Three qubits on a chain with Heisenberg exchange, and one mode with rotating-wave coupling

With Pauli matrices X, Y, Z and an untruncated oscillator a, in units of a's quantum,
H = −0.25(X₁X₂ + Y₁Y₂ + Z₁Z₂ + X₂X₃ + Y₂Y₃ + Z₂Z₃) + a†a + [(X₁ + X₂ + X₃ − i(Y₁ + Y₂ + Y₃))a† + h.c.].
Bound the ground energy E from below, by sums of squares and by constraints on the ground state's moments.

Bounds are rounded outwards (lower ones down, upper ones up). Gaps and percentages come from the printed numbers.

H is real and commutes with Z₁Z₂Z₃(−1)^(a†a) and the relabelling (3 → 1, 1 → 3). A Ritz state with up to 10 quanta gives E ≤ −9.99296, which is S ≈ 9.49 below the uncoupled level at −0.500. Dropping the square A†A with A = X₁ + X₂ + X₃ − i(Y₁ + Y₂ + Y₃) + a leaves −6 − 2(Z₁ + Z₂ + Z₃) − 2.25(X₁X₂ + Y₁Y₂ + X₂X₃ + Y₂Y₃) − 0.25(Z₁Z₂ + Z₂Z₃) − 2(X₁X₃ + Y₁Y₃), so E ≥ −16.5000, a gap of 0.69 S.

Any other squares A†A may be dropped too, if what remains acts on the qubits alone. Letting A combine a, a† and qubit operators of the same symmetry gives −11.6250, closing 75% of that gap. Further terms in A, the best pair first, with the runners-up in brackets:
Z₂a and Z₂a†: −10.0691, 99% closed (in their place, the pair with X₁Z₂X₃a would reach about −11.5711 and that with Y₁Z₂Y₃a −11.5711).

Pruned and rounded, such a certificate is H = R + Σ Qᵢⱼvᵢ†vⱼ, with Q positive semidefinite and given by its lower triangle:
v = (X₁ + X₃, i(Y₁ + Y₃), X₂, iY₂, X₁Z₂ + Z₂X₃, i(Y₁Z₂ + Z₂Y₃), X₁Z₃ + Z₁X₃, i(Y₁Z₃ + Z₁Y₃), a, a†),
Q = [1.03; −0.08, 1.03; 1.02, −0.03, 1.04; −0.03, 1.02, 0.03, 1.04; −0.01, −0.29, −0.02, −0.29, 0.09; −0.29, −0.01, −0.29, −0.02, 0.01, 0.09; −0.01, −0.21, −0.02, −0.21, 0.06, 0.01, 0.05; −0.21, −0.01, −0.21, −0.02, 0.01, 0.06, 0.01, 0.05; 0.56, −0.56, 0.53, −0.53, 0.14, −0.14, 0.1, −0.1, 0.57; 0.44, 0.44, 0.47, 0.47, −0.14, −0.14, −0.1, −0.1, 0, 0.43].
Expanding reproduces H's terms with oscillators, here up to adjoints and relabelling:
X₁a: 0.56 + 0.44 = 1
iY₁a: 0.56 + 0.44 = 1
X₂a: 0.53 + 0.47 = 1
iY₂a: 0.53 + 0.47 = 1
a†a: 0.57 + 0.43 = 1
X₁Z₂a: 0.14 − 0.14 = 0
iY₁Z₂a: 0.14 − 0.14 = 0
X₁Z₃a: 0.1 − 0.1 = 0
iY₁Z₃a: 0.1 − 0.1 = 0
What remains is R = −7.19 − 0.08(Z₁ + Z₃) + 0.14Z₂ − 1.71(X₁X₂ + Y₁Y₂ + X₂X₃ + Y₂Y₃) − 1.65(Z₁Z₂ + Z₂Z₃) − 1.5(X₁X₃ + Y₁Y₃) − 1.68Z₁Z₃ + 0.04(X₁X₂Z₃ + Y₁Y₂Z₃ + Z₁X₂X₃ + Z₁Y₂Y₃) + 0.08Z₁Z₂Z₃, whose lowest eigenvalue gives E ≥ −12.23. This short version closes 66% of the first gap.

Allowing every A that is linear in the oscillator is the same as minimizing ⟨H⟩ over moments of degree 2 with all ⟨A†A⟩ ≥ 0, and gives −9.99308. An eigenstate also has ⟨[H, O]⟩ = 0.
A ground state has ⟨O†[H, O]⟩ ≥ 0 as well, since O cannot lower its energy. One case limits the fourth moment:
O = a²: ⟨2(X₁a†²a + X₂a†²a + X₃a†²a) − 2i(Y₁a†²a + Y₂a†²a + Y₃a†²a) + 2a†²a²⟩ ≤ 0.

With O running over the products whose commutator fits the degree, and ⟨Oᵢ†[H, Oⱼ]⟩ a positive matrix, these constraints leave the bound at −9.99308, a gap of 1.3e-5 S, both at degree 2 (67 moments, 90 ms) and at degree 4 (161 moments, 1 s). The solver was too inaccurate to tell whether they give more. The solver's residuals are bounded with the ground state's ‖aᵏψ‖ ≤ 6ᵏ, which follows from taking those powers for O. Maximizing ⟨H⟩ under all the constraints gives E ≤ −9.56 with no trial state.

With ⟨H⟩ held below the Ritz bound, the squares and commutators of degree 4, with the limits on fourth moments, enclose these moments of the equal mixture of ground states:
moment | optimum with squares of degree 2 (uncertified) | proved
⟨X₁X₂⟩ | 0.499 | [0.48, 0.52]
⟨Y₁Y₂⟩ | 0.499 | [0.48, 0.52]
⟨Z₁Z₂⟩ | 0.001 | [0.0011, 0.0012]
⟨X₁a⟩ | −1.501 | [−1.56, −1.44]
⟨iY₁a⟩ | −1.501 | [−1.56, −1.44]
⟨X₂a⟩ | −1.501 | [−1.56, −1.44]
⟨iY₂a⟩ | −1.501 | [−1.56, −1.44]
⟨a²⟩ | within 1e-4 of 0 | [−0.35, 0.35]
⟨a†a⟩ | 8.521 | [8.45, 8.59]